Onsager's bound for 57 ions in an anisotropic harmonic trap

57 classical point ions move in three dimensions, each of charge q = 1. A pair at distance r has the energy qq′/r, and the trap gives each particle (x² + 9y² + 16z²)/2. Enclose the lowest energy E₀.

Bounds are rounded outwards (lower ones down, upper ones up), and the balanced spring constants down. Gaps come from the printed bounds.

Onsager's idea is to smear each charge over a ball of radius a. By Newton's theorem that can only lower the repulsions, and it adds the self-energy 3q²/(5a). The result is a charged fluid, whose energy is convex in its density, so it can't lie below the fluid's equilibrium.

The fluid. A uniform ellipsoid with charge Q = 57 cancels the trap if its semi-axes have the product 3Q/26 = 171/26 and its depolarizing factors are 1/26, 9/26 and 8/13. The semi-axes X, Y, Z = 6.4713, 1.33288, 0.76251 balance spring constants of 0.99999, 8.99991, 15.99977, just below the true ones, which keeps the bound valid. Its energy is 0.9Q² R_F(X², Y², Z²) = 2924.1 × 0.3928012 ≈ 1148.590, with Carlson's elliptic integral.

Smearing also raises a particle's trap energy by (13/5)qa². The two costs are least at a³ = (3/26)q, when the ball has the fluid's density, and then total 0.9q²/a. So a = 0.4868, and with the unrounded a each particle costs 1.84867. Subtracting 105.374 gives E₀ ≥ 1043.21.

The best of 300 numerical descents gives 1043.21 ≤ E₀ ≤ 1045.60. Smearing adds 2.702 to each of its second moments Σqx², which the table compares with the fluid's.
axis | fluid's edge | farthest particle | fluid's moment | crystal's | smeared crystal's
x | 6.47 | 5.77 | 477.4 | 472.0 | 474.7
y | 1.33 | 0.97 | 20.25 | 17.80 | 20.50
z | 0.76 | 0.40 | 6.628 | 4.057 | 6.759

Overlapping balls account for 12.5% of the gap (uncertified, from unrounded values): 154 pairs within 0.97, the closest at 0.75. The rest is the smeared crystal's energy above the fluid's. Relative to the correlation energy, 103.0, by which the crystal undercuts the 1148.590 of the fluid, the gap is 2.3%. Other shapes, each at its best size, do no better:
smearing | lower bound | gap
hollow spheres | 1037.95 | 7.4%
Gaussian clouds | 1039.64 | 5.8%

By the virial theorem the trap holds a third of E₀, so in any ground state its energy is between 347.73 and 348.54.